The ground-state spin of V₁₂ as a strip of 10 edge-sharing triangles

All 12 sites are V⁴⁺ (s = 1/2). H = Σ J Sᵢ·Sⱼ over 21 bonds (model values, cm⁻¹):
J = 200 on 3–5, 5–7, 6–8, 8–10
J = 120 on 1–3, 2–4, 4–6, 7–9, 9–11, 10–12
J = 20 on 1–2, 2–3, 3–4, 4–5, 5–6, 6–7, 7–8, 8–9, 9–10, 10–11, 11–12
Without diagonalizing, which total spin from 0 to 6 has the least energy E(S)? M is the total Sᶻ.

Bounds are rounded outwards (lower ones down, upper ones up). Differences and the percentage come from the printed bounds.

Lieb–Mattis fails on the loop 1–2–3–1, with its 3 antiferromagnetic bonds. A best collinear state turns 2, 3, 6, 7, 10, 11 down and frustrates 2–3, 4–5, 6–7, 8–9, 10–11, for an energy −435 + 2×25 = −385 and |M| = 0.

S(A) sums the spins on the sites A, and a ⊗ b → c gives the sizes of two spins and of their sum. In a coupled state Sᵢ acts as gᵢS(A) (projection theorem), with g = 1 at first. Joining A to B adds the energy K times the product S(A)·S(B), where K = Σ J gᵢgⱼ over the bonds between them:
  Align S(1,5) to 1: g = 1/2.
  Align S(3,7) to 1: g = 1/2.
  Align S(6,10) to 1: g = 1/2.
  Align S(8,12) to 1: g = 1/2.
  S(6,10) with S(8,12), 1 ⊗ 1 → 0: product (0 − 2 − 2)/2 = −2, K = 2×200×(1/2)×(1/2) + 120×(1/2)×(1/2) = 130, energy −260.
  S₂ with S₄, 1/2 ⊗ 1/2 → 0: product (0 − 0.75 − 0.75)/2 = −0.75, K = 120, energy −90.
  S₉ with S₁₁, 1/2 ⊗ 1/2 → 0: product (0 − 0.75 − 0.75)/2 = −0.75, K = 120, energy −90.
  S(1,5) with S(3,7), 1 ⊗ 1 → 0: product (0 − 2 − 2)/2 = −2, K = 120×(1/2)×(1/2) + 2×200×(1/2)×(1/2) = 130, energy −260.
So min E ≤ −2×260 − 2×90 = −700, with S = 0. A matrix-product state certifies E(0) ≤ −746.02. Any sector with a lower bound above that is out.

Split H − (1075/6)M into solvable pieces, whose minima add up to a lower bound. M′ is a piece's own M:
  (95/3) S₁·S₃ − (95/3)M′ is least at 1/2 ⊗ 1/2 → 0: (95/3)×(−3/4) − (95/3)×0 = −95/4; likewise S₁₀·S₁₂
  (185/3) S₂·S₄ − (185/3)M′ is least at 1/2 ⊗ 1/2 → 0: (185/3)×(−3/4) − (185/3)×0 = −185/4; likewise S₉·S₁₁
  10 S₃·S₅ − 10M′ is least at 1/2 ⊗ 1/2 → 0: 10×(−3/4) − 10×0 = −15/2; likewise S₈·S₁₀
  25 S₄·S₆ − 25M′ is least at 1/2 ⊗ 1/2 → 0: 25×(−3/4) − 25×0 = −75/4; likewise S₇·S₉
  (185/3) S₅·S₇ − (185/3)M′ is least at 1/2 ⊗ 1/2 → 0: (185/3)×(−3/4) − (185/3)×0 = −185/4; likewise S₆·S₈
  (205/3) S₃·S(1,5) − (205/2)M′ is least at 1/2 ⊗ 1 → 1/2: (205/3)×(−1) − (205/2)×(1/2) = −1435/12; likewise S₁₀·S(8,12)
  (175/3) S₄·S(2,6) − (175/2)M′ is least at 1/2 ⊗ 1 → 1/2: (175/3)×(−1) − (175/2)×(1/2) = −1225/12; likewise S₉·S(7,11)
  (305/3) S₅·S(3,7) is least at 1/2 ⊗ 1 → 1/2: (305/3)×(−1) = −305/3; likewise S₈·S(6,10)
  (80/3) S₆·S(4,8) is least at 1/2 ⊗ 1 → 1/2: (80/3)×(−1) = −80/3; likewise S₇·S(5,9)
  10 S(1,2,3)² − 30M′ is least at spin 1/2: 10×(3/4) − 30×(1/2) = −15/2; likewise S(10,11,12)²
  (15/2) S(3,4,5)² is least at spin 1/2: (15/2)×(3/4) = 45/8; likewise S(8,9,10)²
  (5/2) S(4,5,6)² is least at spin 1/2: (5/2)×(3/4) = 15/8; likewise S(7,8,9)²
  5 S(5,6,7)² is least at spin 1/2: 5×(3/4) = 15/4; likewise S(6,7,8)²
  5 S(3,6)·S(4,5) − 5M′ is least at 1 ⊗ 1 → 0: 5×(−2) − 5×0 = −10; likewise S(7,10)·S(8,9)
Bonds in several pieces get their full J: 205/3 + 95/3 + 20 = 120 on 1–3; 185/3 + 175/3 = 120 on 2–4; 15 + 5 = 20 on 3–4, 4–5; 305/3 + 205/3 + 15 + 10 + 5 = 200 on 3–5; 175/3 + 80/3 + 25 + 2×5 = 120 on 4–6; 10 + 2×5 = 20 on 5–6; 305/3 + 185/3 + 80/3 + 10 = 200 on 5–7; 2×10 = 20 on 6–7 (and bonds equivalent by symmetry). The pieces' fields total 205/2 + 95/3 + 30 = 985/6 on 1, 12; 175/2 + 185/3 + 30 = 1075/6 on 2, 11; 205/2 + 95/3 + 30 + 10 + 5 = 1075/6 on 3, 10; 175/2 + 185/3 + 25 + 5 = 1075/6 on 4, 6, 7, 9; 205/2 + 185/3 + 10 + 5 = 1075/6 on 5, 8. The field missing on single spins costs at most 2×15×(1/2) = 15. Subtract the squares' s(s+1) terms, 225/2. The sum is −2×95/4 − 2×185/4 − 2×15/2 − 2×75/4 − 2×185/4 − 2×1435/12 − 2×1225/12 − 2×305/3 − 2×80/3 − 2×15/2 + 2×45/8 + 2×15/8 + 2×15/4 − 2×10 − 15 − 225/2 = −1125, so at M = S, E(S) ≥ −1125 + (1075/6)S. That reaches −746.02 at S ≈ 2.12, and excludes S ≥ 3.

A moment bound minimizes ⟨H⟩ requiring only ⟨O†O⟩ ≥ 0 for spin polynomials O of a given degree (at degree 3, scalars and vectors on connected sites), and that S² acts as S(S+1) in the moments used. Optimality adds two facts about a sector's lowest state: ⟨[H, Sᵢ·Sⱼ×Sₖ]⟩ = 0, and ⟨[O, [H, O]]⟩ ≥ 0 for O = Σ c Sᵢ·Sⱼ. Certified bounds on E(S) (costs are for S = 0), with a dash where one wasn't run:
S | multiplets | degree 1 (36 moments, <0.1 s) ≥ | degree 2 (801, 1 s) ≥ | + optimality (801, 2 s) ≥ | + degree 3 (2703, 11 s) ≥ | trial ≤
0 | 132 | −1155.01 | −746.22 | −746.12 | −746.03 | −746.02
1 | 297 | −1125.23 | −694.80 | −692.25 | −685.20 | −683.36
2 | 275 | −1061.44 | −613.39 | – | – | –
The spins not listed are already excluded.

Degree 1 removes none; degree 2 removes S = 1 and 2. E(0) is enclosed to 0.01 cm⁻¹ (0.0013% of 746.02). So the ground state has S = 0, as the collinear state suggests. The lowest level of another spin lies between −685.2 + 746.02 = 60.82 and −683.36 + 746.03 = 62.67 cm⁻¹ higher.

Uncertified, symmetrized ⟨Sᵢ·Sⱼ⟩ at S = 0 in the last relaxation (trial state in brackets), for one bond of each symmetry class: −0.03 (−0.03) on 1–2, −0.62 (−0.62) on 1–3, 0.02 (0.02) on 2–3, −0.69 (−0.69) on 2–4, −0.02 (−0.02) on 3–4, −0.35 (−0.35) on 3–5, −0.001 (−0.001) on 4–5, −0.23 (−0.23) on 4–6, −0.02 (−0.02) on 5–6, −0.59 (−0.59) on 5–7, 0.02 (0.02) on 6–7.